Temple's bound for H₄³⁺ as a piece of the body-centred cubic lattice

Nuclei 1–4, each of charge 1, are fixed at (0,0,1), (1,1,0), (1,1,2) and (2,2,3), in units of 3/√3. An electron in ℝ³, at distances r₁, …, r₄ from them, has H = −½Δ − 1/r₁ − 1/r₂ − 1/r₃ − 1/r₄ in atomic units. We enclose its ground energy E from a trial function's mean ⟨H⟩ and variance σ².

Bounds are rounded outwards (lower ones down, upper ones up), and gaps come from the printed numbers. Each basis's ⟨H⟩ and Eckart's numerator are rounded up, and ρ and Eckart's denominator down.

The point group is Cs, and no two sites are equivalent. The distances, which the sums use unrounded, are
site | to 1 | to 2 | to 3 | to 4 | others' charge/distance, summed | ⟨H⟩ in its 1s orbital
1 | 0 | 3 | 3 | 6 | 0.833 | −1.33
2 | 3 | 0 | 3.46 | 5.74 | 0.796 | −1.29
3 | 3 | 3.46 | 0 | 3 | 0.955 | −1.45
4 | 6 | 5.74 | 3 | 0 | 0.674 | −1.17

The ground state has no node, so the group leaves it unchanged, and all trial functions below are invariant too. If ρ is at most the next level of that symmetry, then ⟨(H−E)(H−ρ)⟩ ≥ 0, so E ≥ ⟨H⟩ − σ²/(ρ − ⟨H⟩) once ⟨H⟩ < ρ. Birman–Schwinger with N Sturmian shells on each of the 4 sites and a bounded tail certifies these floors under the first three such levels:
N | lowest | second | third | time
2 | −2.06 | −2.02 | −1.99 | 20 ms
4 | −1.59 | −1.44 | −1.36 | 30 ms
6 | −1.54 | −1.35 | −1.24 | 80 ms
8 | −1.53 | −1.34 | −1.21 | 0.2 s
12 | −1.523 | −1.321 | −1.192 | 3.2 s
So take ρ = −1.33.

As a first trial function u, add up
5e^(−0.8r₁²);
4e^(−0.8r₂²);
3e^(−0.1r₃²) + 10e^(−0.8r₃²);
2e^(−0.8r₄²).
With T = −½Δ and V = T − H, normalized u has ⟨T⟩ = 0.427, ⟨V⟩ = 1.866, ‖Tu‖² = 0.660, 2⟨Tu,Vu⟩ = 2.458 and ⟨V²⟩ = 4.257. So ⟨H⟩ is in [−1.439, −1.438] and σ² = ‖Hu‖² − ⟨H⟩² ≈ 0.660 − 2.458 + 4.257 − 2.070, from unrounded integrals, is at most 0.389, which gives E ≥ −1.439 − 0.389/0.108 ≥ −5.05.

Now give each site Gaussians with exponents 0.02×2.5ʲ, j = 0–31 for s, 1–10 for p, 1–6 for d and 2–4 for f, and keep their combinations of that symmetry; the interval integrals take 4.5 s. Temple uses the Ritz vector, and Lehmann's bound is Temple's maximized over the basis, which grows in j or in angular momentum, whichever gives the smaller σ². The split is the percentage of σ² within 0.12 of a site, from 0.12 to 1.2, and beyond 1.2 (uncertified).
basis | size | ⟨H⟩ | σ² ≤ | split | Temple | Lehmann | its gap/(−E)
s, j≤3 | 16 | −1.450 | 0.282 | 34/53/13 | −3.80 | −3.62 | 143%
s, j≤6 | 28 | −1.501 | 0.216 | 78/16/6 | −2.77 | −2.55 | 69%
s, j≤10 | 44 | −1.503 | 0.0597 | 68/12/20 | −1.85 | −1.82 | 21%
s, j≤15 | 64 | −1.503 | 0.0233 | 19/29/52 | −1.64 | −1.61 | 7.0%
sp, j≤15 | 144 | −1.5188 | 0.00644 | 62/10/28 | −1.553 | −1.552 | 2.2%
sp, j≤20 | 164 | −1.5188 | 0.00290 | 16/22/62 | −1.535 | −1.534 | 1.0%
spd, j≤20 | 236 | −1.51986 | 0.000573 | 72/8/20 | −1.5229 | −1.5227 | 0.19%
spd, j≤25 | 256 | −1.519865 | 0.000209 | 22/23/55 | −1.52097 | −1.52077 | 0.060%
spdf, j≤25 | 304 | −1.519894 | 7.84×10⁻⁵ | 57/18/25 | −1.52031 | −1.52023 | 0.022%
spdf, j≤31 | 328 | −1.519894 | 3.95×10⁻⁵ | 15/36/49 | −1.52011 | −1.52003 | 0.0089%
In the last row Temple's bound is 3.95×10⁻⁵/0.190 ≈ 0.00021 under ⟨H⟩, and beats the Sturmian floor −1.523.

Raising the top exponent from 4.9 to 191 divides σ² by 3.6 and lifts Temple's bound by 0.92, while the unrounded ⟨H⟩ moves by 0.002. A missing cusp costs variance in proportion to (charge × ψ)² at the site. The best ψ has |ψ| = 0.27 at {1}, |ψ| = 0.20 at {2}, |ψ| = 0.43 at {3} and |ψ| = 0.080 at {4}, which, counting every site, predicts shares of 24%, 13%, 61% and 2%; within 0.12 of the sites, the row s, j≤6 has 21%, 11%, 65% and 3%.

Leaving out some of the 328 functions moves the two unrounded bounds as follows:
left out | ⟨H⟩ rises by | Lehmann falls by
j>10 | 7.5×10⁻⁶ | 0.18
exponents up to 0.05 | 4.4×10⁻⁷ | 5.8×10⁻⁶
p | 0.0024 | 0.016
d | 0.00077 | 0.0092
f | 2.9×10⁻⁵ | 0.00053
those on {1} | 0.014 | 0.014
those on {2} | 0.0089 | 0.0078
those on {3} | 0.041 | 0.041
those on {4} | 0.0013 | 0.0019

The second level's floor from N = 2, −2.02, is under E itself and can't serve as ρ. With ρ = −1.44 from N = 4, Temple's last gap would be 0.00049 in place of 0.00021. Lehmann's method with two levels under ρ = −1.2 gives E ≥ −1.51998. Its floor for the second level of this symmetry, with the second Ritz value, puts that level in [−1.31587, −1.31572], which is [0.20402, 0.20426] above E. By Eckart's inequality, at most (⟨H⟩ − E)/(ρ − E) ≤ 8.6×10⁻⁵/0.189 ≤ 0.00046 of the last Ritz vector's squared norm lies outside the true state. Altogether −1.51998 ≤ E ≤ −1.519894.